Certified bond orders and charges of the heptatrienyl anion in the Pariser–Parr–Pople model

The neutral parent is C₇H₉, with the SMILES [CH2]C=CC=CC=C. Its seven carbons, numbered in that order, have one π orbital each, and the six bonds are 1–2–…–7. The Hamiltonian is H = −t Σ hᵢⱼ + U Σ nᵢ↑nᵢ↓ + Σ Vᵢⱼ(nᵢ − 1)(nⱼ − 1), where hᵢⱼ = Σσ (c†ᵢσ cⱼσ + h.c.) hops along a bond. Here t = 2.4 eV and U = 8 eV. The geometry is idealized as flat, with bonds of 1.4 Å and 120° angles; 1–2–3–4, 2–3–4–5, 3–4–5–6 and 4–5–6–7 are trans. The last sum has each pair of atoms once. At r Å apart, Vᵢⱼ is the screened form U/(2√(1 + 0.6117r²)) rounded to 0.01 eV, which at the shortest distances gives 2.70 eV at 1.40 Å, 1.87 eV at 2.42 Å and 1.31 eV at 3.70 Å.

Consider the lowest state of this finite lattice model with eight π electrons and total spin S = Sᶻ = 0, or the equal mixture if there are several. We bound its expectation values of 10 local operators X, such as h₁₂, n₃, n₂↑n₂↓ and S₁·S₂. A bond's order is ⟨hᵢⱼ⟩/2.

Bounds are rounded outwards (lower ones down, upper ones up). Ratios and percentages come from the printed numbers.

The Hückel levels are ±4.435, ±3.394, ±1.837 and 0 eV, so eight free electrons close a shell below a gap of 1.837 eV. Atom by atom, the frontier orbitals are (0.50, 0, −0.50, 0, 0.50, 0, −0.50) at 0 eV and (0.46, −0.35, −0.19, 0.50, −0.19, −0.35, 0.46) at 1.837 eV. A Lanczos vector of spin 0 over 1225 determinants shows that the lowest singlet has ⟨H⟩ ≤ −5.9967 eV, against −4.6075 eV for the best determinant found, a correlation energy of 1.3892 eV. So that singlet's ⟨X⟩ lies between the least and greatest values over all moments that obey its ceiling on ⟨H⟩, make ⟨A†B⟩ a positive semidefinite matrix, and have ⟨A†Z⟩ = 0 for Z = Σnᵢ − 8 and the total Sᶻ and S⁺. They are also invariant under spin rotations and the symmetry (1↔7, 2↔6, 3↔5). A and B run over 1, cᵢσ, nᵢ, nᵢ↑nᵢ↓, cᵢ↑cᵢ↓ and the spins Sᵢ and the families below, together with adjoints, spin-rotated images and i ↔ j.

level | added | moments | ⟨H⟩ ≥ | room under the ceiling | room/correlation energy | seconds for all X
1 | nᵢ↓cᵢ↑ on the 7 atoms | 122 | −7.5179 | 1.5212 | 110% | 1.1
2 | c†c and cc on all 21 pairs (the D, Q and G conditions); Sᶻᵢcⱼ↑ + S⁻ᵢcⱼ↓ on the 6 bonds | 512 | −6.2197 | 0.2230 | 16% | 11
3 | nᵢcⱼ↑ on the 6 bonds; c†ⱼ↓cᵢ↑cᵢ↓ on the 6 bonds; Sᶻᵢcₖ↑ + S⁻ᵢcₖ↓ on the 5 pairs i, k two bonds apart | 898 | −6.0971 | 0.1004 | 7.2% | 24
4 | stationarity conditions, ⟨[H, A†B]⟩ = 0, true of any eigenstate, for A and B of the form cᵢ↑ or nᵢ↓cᵢ↑ | 928 | −6.0962 | 0.0995 | 7.2% | 22

Each end of each interval on ⟨X⟩ has its own verified certificate.

X | free electrons | level 1 | level 2 | level 3 | level 4 | symmetry-averaged trial state
h₁₂ | 1.631 | [0.72, 1.85] | [1.19, 1.65] | [1.298, 1.608] | [1.336, 1.574] | 1.492
h₂₃ | 1.090 | [0.36, 1.62] | [0.79, 1.27] | [0.864, 1.191] | [0.934, 1.125] | 1.015
h₃₄ | 1.307 | [0.58, 1.42] | [1.02, 1.34] | [1.111, 1.310] | [1.129, 1.289] | 1.238
h₁₂ − h₂₃ | 0.541 | [−0.74, 1.34] | [−0.03, 0.81] | [0.141, 0.715] | [0.244, 0.603] | 0.477
n₂ | 1.000 | [0.75, 1.48] | [0.93, 1.22] | [0.974, 1.165] | [1.035, 1.110] | 1.060
n₃ | 1.250 | [0.78, 1.52] | [1.05, 1.35] | [1.111, 1.312] | [1.163, 1.256] | 1.223
n₂↑n₂↓ | 0.250 | [0.04, 0.52] | [0.129, 0.310] | [0.154, 0.279] | [0.176, 0.256] | 0.210
n₃↑n₃↓ | 0.391 | [0.02, 0.55] | [0.18, 0.41] | [0.230, 0.381] | [0.254, 0.352] | 0.316
S₁·S₂ | −0.249 | [−0.66, 0.66] | [−0.46, −0.24] | [−0.428, −0.284] | [−0.416, −0.293] | −0.368
S₂·S₃ | −0.111 | [−0.63, 0.63] | [−0.27, −0.06] | [−0.222, −0.089] | [−0.214, −0.096] | −0.142

Level 2 proves that atom 3 has a negative π charge. Level 3 proves that bond 1–2 has a higher order than 2–3 and that the interaction lowers ⟨S₁·S₂⟩. Level 4 proves that atom 2 has a negative π charge. No level proves that the interaction lowers ⟨n₂↑n₂↓⟩, as in the trial state. Subtracting level 4's intervals of h₁₂ and h₂₃ would give [0.211, 0.640], 1.19 times as wide as bounding the difference itself. Stationarity narrows the intervals by 11% for S₂·S₃ up to 61% for n₂.

A worse trial state raises the ceiling. At level 3 the interval for h₂₃ then grows like this:

ceiling raised by | room | interval | width/√room
0 | 0.1004 | [0.864, 1.191] | 1.0
0.1 | 0.2004 | [0.793, 1.255] | 1.0
0.3 | 0.4004 | [0.690, 1.342] | 1.0
2 | 2.1004 | [0.189, 1.678] | 1.0

From the first row to the third, the width goes as the room to the power 0.50, near the ½ expected if the least energy at fixed ⟨X⟩ is quadratic in ⟨X⟩.